Casimir bounds for V₈Cr₇ as a 15-site fragment of the body-centred cubic lattice

Sites 1, 2, 5, 6, 7, 8, 14 are Cr³⁺ (s = 3/2); sites 3, 4, 9…13, 15 are V⁴⁺ (s = 1/2). H = Σ J Sᵢ·Sⱼ over 28 bonds (model values, cm⁻¹):
J = 40 on 3–9, 4–9, 9–12, 9–13, 10–15, 11–15, 12–15, 13–15
J = 10 on 1–3, 1–4, 2–3, 2–4, 3–6, 3–7, 4–7, 4–8, 5–10, 5–11, 6–10, 6–12, 7–10, 7–11, 7–12, 7–13, 8–11, 8–13, 10–14, 11–14
Bound E₀, the lowest of its 4,194,304 energies, by splitting H into solvable pieces.

Bounds, including those in the coupled state's steps, are rounded outwards (lower ones down, upper ones up). Gaps, the slack and its shares come from the printed numbers.

If H is a sum of pieces, E₀ is at least the sum of their lowest eigenvalues. S(A) sums the spins on the sites A, so S(A)² = Σ s(s+1) + 2Σ Sᵢ·Sⱼ. Two such spins of sizes a and b, coupled to c (written a ⊗ b → c), have S(A)·S(B) = [c(c+1) − a(a+1) − b(b+1)]/2. Images are under the 16 symmetries generated by (5 14), (3 4)(6 8)(10 11)(12 13), (1 2) and (1 5)(2 14)(3 10)(4 11)(9 15).

Minimizing each bond, E₀ ≥ −20×10×(1/2)×(3/2 + 1) − 8×40×(1/2)×(1/2 + 1) = −490. That would need S₃·S(1,2,6,7,9) = −4×1.25 − 0.75 = −5.75, below its minimum −3.75.

A star is a site with some of its neighbours. A linear program shares the couplings among stars:
  10 S₃·S(1,2,6,7,9) ≥ −10×(1/2)×(13/2 + 1) = −37.5; likewise S₄·S(1,2,7,8,9), S₁₀·S(5,6,7,14,15) and S₁₁·S(5,7,8,14,15)
  30 S₉·S(3,4,12,13) ≥ −30×(1/2)×(2 + 1) = −45; likewise S₁₅·S(10,11,12,13)
  10 S₁₂·S(6,7,9,15) ≥ −10×(1/2)×(4 + 1) = −25; likewise S₁₃·S(7,8,9,15)
Pairs in several pieces get their full J: 30 + 10 = 40 on 3–9, 9–12 (and pairs equivalent by symmetry). So E₀ ≥ −4×37.5 − 2×45 − 2×25 = −290. Bicliques such as S(3,4)·S(1,2,7,9) gain nothing.

Any state's mean energy bounds E₀ from above. A collinear state with 3, 4, 10, 11, 12, 13 down satisfies every bond and gives −8×10 − 20×7.5 = −230. In a coupled state Sᵢ acts as gᵢS(A) (projection theorem), with g = 1 at first. Joining A to B adds the energy K times the product S(A)·S(B), where K = Σ J gᵢgⱼ over the bonds between them:
  Align S(1,2) to 3: g = 1/2.
  Align S(3,4) to 1: g = 1/2.
  Align S(5,14) to 3: g = 1/2.
  Align S(6,7,9,15) to 4: g = 1/8 for s = 1/2 and 3/8 for s = 3/2.
  Align S(10,11) to 1: g = 1/2.
  S(6,7,9,15) with S₁₂, 4 ⊗ 1/2 → 7/2: product (15.75 − 20 − 0.75)/2 = −2.5, K = 2×10×(3/8) + 2×40×(1/8) = 17.5, energy −43.75; g scales by (20 − 2.5)/15.75 = 10/9 and −1/9.
  S(6,7,9,12,15) with S₈, 7/2 ⊗ 3/2 → 5: product (30 − 15.75 − 3.75)/2 = 5.25, K = 0, energy 0; g scales by (15.75 + 5.25)/30 = 7/10 and 3/10.
  S(6,7,8,9,12,15) with S₁₃, 5 ⊗ 1/2 → 9/2: product (24.75 − 30 − 0.75)/2 = −3, K = 10×(7/24) + 10×(3/10) + 2×40×(7/72) = 493/36, energy −493/12; g scales by (30 − 3)/24.75 = 12/11 and −1/11.
  S(1,2) with S(6,7,8,9,12,13,15), 3 ⊗ 9/2 → 15/2: product (63.75 − 12 − 24.75)/2 = 13.5, K = 0, energy 0; g scales by (12 + 13.5)/63.75 = 2/5 and 3/5.
  S(1,2,6,7,8,9,12,13,15) with S(3,4), 15/2 ⊗ 1 → 13/2: product (48.75 − 63.75 − 2)/2 = −8.5, K = 4×10×(1/5)×(1/2) + 3×10×(21/110)×(1/2) + 10×(54/275)×(1/2) + 2×40×(7/110)×(1/2) = 1143/110, energy < −88.32; g scales by (63.75 − 8.5)/48.75 = 17/15 and −2/15.
  S(1,2,3,4,6,7,8,9,12,13,15) with S(5,14), 13/2 ⊗ 3 → 19/2: product (99.75 − 48.75 − 12)/2 = 19.5, K = 0, energy 0; g scales by (48.75 + 19.5)/99.75 = 13/19 and 6/19.
  S(1…9,12,13,14,15) with S(10,11), 19/2 ⊗ 1 → 17/2: product (80.75 − 99.75 − 2)/2 = −10.5, K = 4×10×(3/19)×(1/2) + 3×10×(1547/10450)×(1/2) + 10×(3978/26125)×(1/2) + 2×40×(1547/31350)×(1/2) > 8.1136, energy < −85.19.
So E₀ ≤ −43.75 − 493/12 − 88.32 − 85.19 < −258.34, with S = 17/2.

method | certified E₀ | relative gap to −276.96
28 bonds | ≥ −490.00 | 77%
+ 217 stars | ≥ −290.00 | 4.7%
+ 60 bicliques | ≥ −290.00 | 4.7%
+ mixtures of S(A)², S(B)², S(A)·S(B) on pairs, ≤ 6 connected sites, stars or bicliques (0.7 s) | ≥ −290.00 | 4.7%
SDP, ⟨O†O⟩ ≥ 0 for O linear in the spins (29 moments, <0.1 s) | ≥ −575.42 | 108%
SDP, O quadratic (807 moments, 1 s) | ≥ −278.18 | 0.44%
collinear | ≤ −230.00 | 17%
coupled | ≤ −258.34 | 6.7%
matrix-product state (77 multiplets kept, S = 17/2, 2 s) | ≤ −276.96 | 0

Uncertified ⟨Sᵢ·Sⱼ⟩, averaged over images, in the matrix-product state (coupled state in brackets): −0.83 (−0.84) on 1–3, −0.82 (−0.81) on 3–6, −0.82 (−0.79) on 3–7, −0.34 (−0.26) on 3–9, −0.82 (−0.92) on 6–12, −0.83 (−0.91) on 7–12, −0.36 (−0.30) on 9–12. The last split's slack, −276.96 + 290 = 13.04, divides among its pieces by how far their means in that state (from unrounded correlations) exceed their minima:
piece | mean | minimum | share with images
30 S₉·S(3,4,12,13) | −42.0 | −45 | 46%
10 S₃·S(1,2,6,7,9) | −36.41 | −37.5 | 33%
10 S₁₂·S(6,7,9,15) | −23.67 | −25 | 20%
Rounding makes the shares total 99%.